Which solvable potential comes closest to a Coulomb-plus-square-root potential for bottom–charm mesons?

In the continuum in three dimensions, H = −0.4∇² + V(r), in GeV and GeV⁻¹, for a reduced mass of 1.25, with V(r) = −0.35/r + 0.7√r. With n radial nodes, bound the levels (n = 0, ℓ = 3), (n = 2, ℓ = 1), (n = 0, ℓ = 6) and (n = 2, ℓ = 3) by pointwise comparison with solvable potentials. Errors, in brackets, are relative to the kinetic energy.

Bounds are rounded outwards (lower ones down, upper ones up). Errors and the gap come from the printed numbers.

Let U be V plus the centrifugal term. If U − W ≥ c everywhere, min–max puts each level above c plus W's level, and U − W ≤ c puts it below. Each c is proved in interval arithmetic, for rounded parameters. Only some of the forms tried are listed. On each side the last is the best, leaving aside any that barely improves on a simpler one. Errors are measured from the middle of the node count's interval.

For n = 0, ℓ = 3, U = −0.35/r + 0.7√r + 4.8/r², and a validated node count gives 1.76404 < E < 1.76405, with a kinetic energy near 0.405.
- The Coulomb form, W = 0.4[s(s − 1)/r² − b/r], has the level 0.4[−b²/(2n + 2s)²]. With s = 4 and b = 7.91: W = 4.8/r² − 3.164/r and U − W ≥ 2.1034, tightest at r ≈ 4.0. Adding 0.4[−(7.91/8)²] ≈ −0.3911 gives E ≥ 1.712 (13%).
- The Pöschl–Teller form, W = 0.4[α²s(s − 1)/sinh²(αr) − α²b(b + 1) sech²(αr)], has the level 0.4[−α²(b − s − 2n)²] if b > s + 2n. With α = 0.16, s = 3.5 and b = 10.6: W = 0.0896/sinh²(0.16r) − 1.2591104 sech²(0.16r) and U − W ≥ 2.27713, tightest at r ≈ 3.0 and 5.3. Adding 0.4[−(0.16·7.1)²] ≈ −0.51620 gives E ≥ 1.7609 (0.78%).
- From below, the search found no gain from moving s away from 4 in the Coulomb form.
- The oscillator form, W = 0.4[s(s − 1)/r² + b²r²], has the level 0.4[b(4n + 2s + 1)]. With s = 4 and b = 0.226: W = 4.8/r² + 0.0204304r² and U − W ≤ 0.9935, tightest at r ≈ 4.5. Adding 0.4[0.226·9] ≈ 0.8136 gives E ≤ 1.808 (11%).
- The trigonometric Rosen–Morse form, W = 0.4[s(s − 1)α²/sin²(αr) − bα cot(αr)], has the level 0.4[−b²/(2n + 2s)² + α²(n + s)²] inside a wall at π/α. With α = 0.2, s = 4.94 and b = 9.08: W = 0.3114176/sin²(0.2r) − 0.7264 cot(0.2r) and U − W ≤ 1.71432, tightest at r ≈ 3.1 and 5.5. Adding 0.4[0.988² − (9.08/9.88)²] ≈ 0.05261 gives E ≤ 1.7670 (0.73%).
- From above, the search found no gain from moving s away from 4 in the oscillator form.
The gap is 1.5%. This is how far the two best curves lie from U:
r | 2.2 | 3.1 | 4.3 | 5.6 | 7
probability inside r | 2% | 14% | 51% | 86% | 98%
Pöschl–Teller, below | 0.01492 | 0.00005 | 0.00138 | 0.00055 | 0.01303
trigonometric Rosen–Morse, above | 0.01695 | 0.00021 | 0.00143 | 0.00003 | 0.00973

For n = 2, ℓ = 1, U = −0.35/r + 0.7√r + 0.8/r², and a validated node count gives 1.9669 < E < 1.9670, with a kinetic energy near 0.449.
- Coulomb, with s = 2 and b = 7.89: W = 0.8/r² − 3.156/r and U − W ≥ 2.1014, tightest at r ≈ 4.0. Adding 0.4[−(7.89/8)²] ≈ −0.3891 gives E ≥ 1.712 (57%).
- Pöschl–Teller, with α = 0.18, s = 1.59 and b = 10.4: W = 0.012157776/sinh²(0.18r) − 1.5365376 sech²(0.18r) and U − W ≥ 2.2362, tightest at r ≈ 1.3 and 6.7. Adding 0.4[−(0.18·4.81)²] ≈ −0.2998 gives E ≥ 1.936 (6.9%).
- Oscillator, with s = 2 and b = 0.176: W = 0.8/r² + 0.0123904r² and U − W ≤ 1.2105, tightest at r ≈ 6.1. Adding 0.4[0.176·13] ≈ 0.9152 gives E ≤ 2.126 (35%).
- Trigonometric Rosen–Morse, with α = 0.23, s = 2.79 and b = 6.37: W = 0.105675156/sin²(0.23r) − 0.58604 cot(0.23r) and U − W ≤ 1.6897, tightest at r ≈ 1.4 and 6.9. Adding 0.4[1.1017² − (6.37/9.58)²] ≈ 0.3086 gives E ≤ 1.999 (7.1%).

For n = 0, ℓ = 6, U = −0.35/r + 0.7√r + 16.8/r², and a validated node count gives 2.23173 < E < 2.23174, with a kinetic energy near 0.479.
- Coulomb, with s = 7 and b = 15.2: W = 16.8/r² − 6.08/r and U − W ≥ 2.6661, tightest at r ≈ 6.5. Adding 0.4[−(15.2/14)²] ≈ −0.4715 gives E ≥ 2.194 (7.9%).
- Pöschl–Teller, with α = 0.099, s = 6.22 and b = 19.3: W = 0.12728911536/sinh²(0.099r) − 1.535973516 sech²(0.099r) and U − W ≥ 2.90114, tightest at r ≈ 8.1. Adding 0.4[−(0.099·13.08)²] ≈ −0.67073 gives E ≥ 2.2304 (0.28%).
- Oscillator, with s = 7 and b = 0.16: W = 16.8/r² + 0.01024r² and U − W ≤ 1.3006, tightest at r ≈ 6.9. Adding 0.4[0.16·15] ≈ 0.9600 gives E ≤ 2.261 (6.1%).
- Trigonometric Rosen–Morse, with α = 0.13, s = 8.58 and b = 16.9: W = 0.439646064/sin²(0.13r) − 0.8788 cot(0.13r) and U − W ≤ 2.12338, tightest at r ≈ 8.1. Adding 0.4[1.1154² − (16.9/17.16)²] ≈ 0.10968 gives E ≤ 2.2331 (0.28%).

For n = 2, ℓ = 3, U = −0.35/r + 0.7√r + 4.8/r², and a validated node count gives 2.2553 < E < 2.2554, with a kinetic energy near 0.489.
- Coulomb, with s = 4 and b = 12.8: W = 4.8/r² − 5.12/r and U − W ≥ 2.508, tightest at r ≈ 5.7. Adding 0.4[−(12.8/12)²] ≈ −0.4551 gives E ≥ 2.052 (42%).
- Pöschl–Teller, with α = 0.12, s = 3.43 and b = 16.2: W = 0.048009024/sinh²(0.12r) − 1.6049664 sech²(0.12r) and U − W ≥ 2.6849, tightest at r ≈ 2.6. Adding 0.4[−(0.12·8.77)²] ≈ −0.4430 gives E ≥ 2.241 (2.9%).
- Oscillator, with s = 4 and b = 0.148: W = 4.8/r² + 0.0087616r² and U − W ≤ 1.3777, tightest at r ≈ 7.6. Adding 0.4[0.148·17] ≈ 1.0064 gives E ≤ 2.385 (27%).
- Trigonometric Rosen–Morse, with α = 0.16, s = 5.23 and b = 11.5: W = 0.226538496/sin²(0.16r) − 0.736 cot(0.16r) and U − W ≤ 1.987, tightest at r ≈ 8.8. Adding 0.4[1.1568² − (11.5/14.46)²] ≈ 0.2823 gives E ≤ 2.270 (3.0%).

By these comparisons, the step from (n = 0, ℓ = 3) up to (n = 2, ℓ = 1) is between 0.169 and 0.239, which proves their order.